Lehmann's bounds on three ¹Σ⁺ levels of LiH₃⁴⁺ (line, R = 1.5 bohr)

Two electrons move in the continuum around fixed nuclei: Li, H(1), H(2) and H(3) lie on a line in that order, with spacing R, where R = 1.5. In atomic units Ĥ = h₁ + h₂ + 1/r₁₂, with h = −∇²/2 − 3/r_Li − 1/r_H(1) − 1/r_H(2) − 1/r_H(3). Energies omit the nuclear repulsion, 2·1/1.5 + 3/1.5 + 1/3 + 3/3 + 3/4.5 ≈ 5.333. The point group is C∞v, of whose rotations about the z axis only multiples of 45° are used to sort the states. In the sector ¹Σ⁺ (totally symmetric), the levels are E₀ ≤ E₁ ≤ …, with each multiplet counted once. Enclose the lowest few together.

Energy bounds are rounded outwards (lower ones and ρ down, upper ones up), and certified gaps are rounded up. Heights above E₀ and their percentages come from the printed bounds.

The states of h below −0.83 are counted by the eigenvalues above 1 of its Birman–Schwinger kernel. Expanding that in 2024 Sturmians, with a bound on the rest, shows that eigenvalue number 30 is at most 0.987, so there are only 29: 11×σ + 5×π + 3×δ + φ. Gaussian orbitals |i⟩ approximate those, and 2×π + 4×σ more allow for correlation. Bounds on their residuals prove h ≥ Σ eᵢ|i⟩⟨i| − 0.83(1 − P), where P projects on all 37. These are the main ones used below, with their radius about the centre of charge, their mean inverse distance from each kind of centre (which shows where they sit) and their e:

orbital | √⟨r²⟩ | ⟨1/r_Li⟩ | ⟨1/r_H(1)⟩ | ⟨1/r_H(2)⟩ | ⟨1/r_H(3)⟩ | e
1σ | 1.57 | 2.98 | 0.69 | 0.34 | 0.22 | −5.739
2σ | 1.23 | 0.69 | 1.32 | 0.78 | 0.37 | −3.143
3σ | 2.13 | 0.48 | 0.67 | 1.05 | 0.75 | −2.456
4σ | 2.7 | 0.80 | 0.44 | 0.28 | 0.20 | −1.975
5σ | 2.8 | 0.44 | 0.53 | 0.66 | 0.86 | −1.754
6σ | 2.9 | 0.43 | 0.55 | 0.39 | 0.36 | −1.492
7σ | 3.4 | 0.37 | 0.43 | 0.55 | 0.38 | −1.245

Without repulsion a configuration has its bare energy, the sum of its e. A state with an electron outside P is only known to lie above −5.739 − 0.83 = −6.569, a ceiling on every bound from these orbitals. Bazley's projection restores part of the repulsion: by Cauchy–Schwarz, 1/r₁₂ is at least the operator that is (Q r₁₂ Q)⁻¹ on a set Q of configurations and 0 elsewhere, so that replacement lowers every level.

Alone in Q, a configuration is lifted by 1/⟨r₁₂⟩, which is less than its true ⟨1/r₁₂⟩, while the others stay at their bare energies. The lowest few are:

sector | configuration | bare | ⟨r₁₂⟩ | bare + 1/⟨r₁₂⟩ | ⟨1/r₁₂⟩
¹Σ⁺ | (1σ)² | −5.739 − 5.739 = −11.478 | 0.7354 | −10.12 | 1.86
¹Σ⁺ | 1σ 2σ | −5.739 − 3.143 = −8.882 | 1.919 | −8.36 | 0.696
¹Σ⁺ | 1σ 3σ | −5.739 − 2.456 = −8.195 | 3.039 | −7.87 | 0.481
¹Σ⁺ | 1σ 4σ | −5.739 − 1.975 = −7.714 | 1.832 | −7.17 | 0.767
¹Σ⁺ | 1σ 5σ | −5.739 − 1.754 = −7.493 | 3.481 | −7.21 | 0.443
¹Σ⁺ | 1σ 6σ | −5.739 − 1.492 = −7.231 | 3.026 | −6.90 | 0.424
¹Σ⁺ | 1σ 7σ | −5.739 − 1.245 = −6.984 | 3.707 | −6.71 | 0.374

That projection supplies a ρ ≤ Eₙ. Take the lowest n Ritz functions ψ of K correlated Gaussians, with upper bounds λ and residuals r = (Ĥ − λ)ψ. If their matrix of (Ĥ − x)(Ĥ − ρ) has k negative eigenvalues, then at least k levels lie between x and ρ, so Eₙ₋ₖ > x. That is Lehmann's bound. Even with half its kinetic energy, h is certified to stay above −11.9. So with T the electrons' kinetic energy and any s > 0, Ĥ + c ≥ (T + s)/2 for c = 23.8 + s/2. Dividing the product by Ĥ + c gives a weighted bound, in which (ρ + c)μ takes the place of ‖r‖² when x is near λ, for a certified μ ≥ 2⟨r|(T + s)⁻¹|r⟩. For comparison, "one by one" estimates the gap from applying that to single functions from the top down, each taking as its ρ the better of the result for the level above and Bazley's bound on it.

¹Σ⁺ has 15·16/2 (σ⊗σ) + 7·8/2 (π⊗π) + 3·4/2 (δ⊗δ) + 1·2/2 (φ⊗φ) = 155 configurations. With Q made from the lowest orbitals:

orbitals | size of Q | E₀ ≥ | E₁ ≥ | E₂ ≥ | E₃ ≥
1 | 1 | −10.119 | −8.882 | −8.195 | −7.714
2 | 3 | −10.104 | −8.345 | −8.195 | −7.714
3 | 6 | −10.097 | −8.331 | −7.795 | −7.714
5 | 7 | −10.094 | −8.330 | −7.794 | −7.714
7 | 16 | −10.065 | −8.326 | −7.770 | −7.231
12 | 25 | −10.059 | −8.322 | −7.767 | −7.148
18 | 47 | −10.052 | −8.321 | −7.766 | −7.140
29 | 88 | −10.045 | −8.319 | −7.760 | −7.129
34 | 113 | −10.012 | −8.316 | −7.757 | −7.126
37 | 155 | −9.923 | −8.305 | −7.741 | −7.099

Take n = 3, ρ = −7.099, s = 5 and c = 26.3. In brackets is each Ritz value's gap to its weighted lower bound, with both rounded outwards:

K | λ₀ | λ₁ | λ₂ | seconds
12 | −9.722 (1.948) | −8.206 (2.278) | −7.597 (2.448) | 0.7
24 | −9.754 (0.269) | −8.259 (1.009) | −7.678 (1.087) | 1.5
48 | −9.767 (0.040) | −8.274 (0.113) | −7.703 (0.338) | 3.4
96 | −9.7697 (0.0050) | −8.277 (0.015) | −7.708 (0.042) | 10
192 | −9.76995 (0.00044) | −8.2776 (0.0017) | −7.7090 (0.0043) | 35
384 | −9.769976 (0.000037) | −8.27767 (0.00021) | −7.70910 (0.00062) | 140

At K = 384, the certified gaps compare with the estimates from the matrix's diagonal alone:

level | ‖r‖²/(ρ − λ) | unweighted gap | μ(ρ + c)/(ρ − λ) | weighted gap | one by one
E₀ | 0.451/2.670976 ≈ 0.17 | 0.18 | 4.94×10⁻⁶·19.201/2.670976 ≈ 3.6×10⁻⁵ | 0.000037 | 6.0×10⁻⁵
E₁ | 0.433/1.17867 ≈ 0.37 | 0.37 | 1.22×10⁻⁵·19.201/1.17867 ≈ 0.00020 | 0.00021 | 0.00040
E₂ | 0.476/0.61010 ≈ 0.78 | 0.78 | 1.94×10⁻⁵·19.201/0.61010 ≈ 0.00061 | 0.00062 | 0.00061

level | leading configurations (uncertified) | best enclosure | height above E₀
E₀ | (1σ)² 96% | [−9.770013, −9.769976] | —
E₁ | 1σ 2σ 84%, 1σ 3σ 13% | [−8.27788, −8.27767] | [1.492096, 1.492343] (±0.0083%)
E₂ | 1σ 3σ 78%, 1σ 2σ 10% | [−7.70972, −7.70910] | [2.060256, 2.060913] (±0.016%)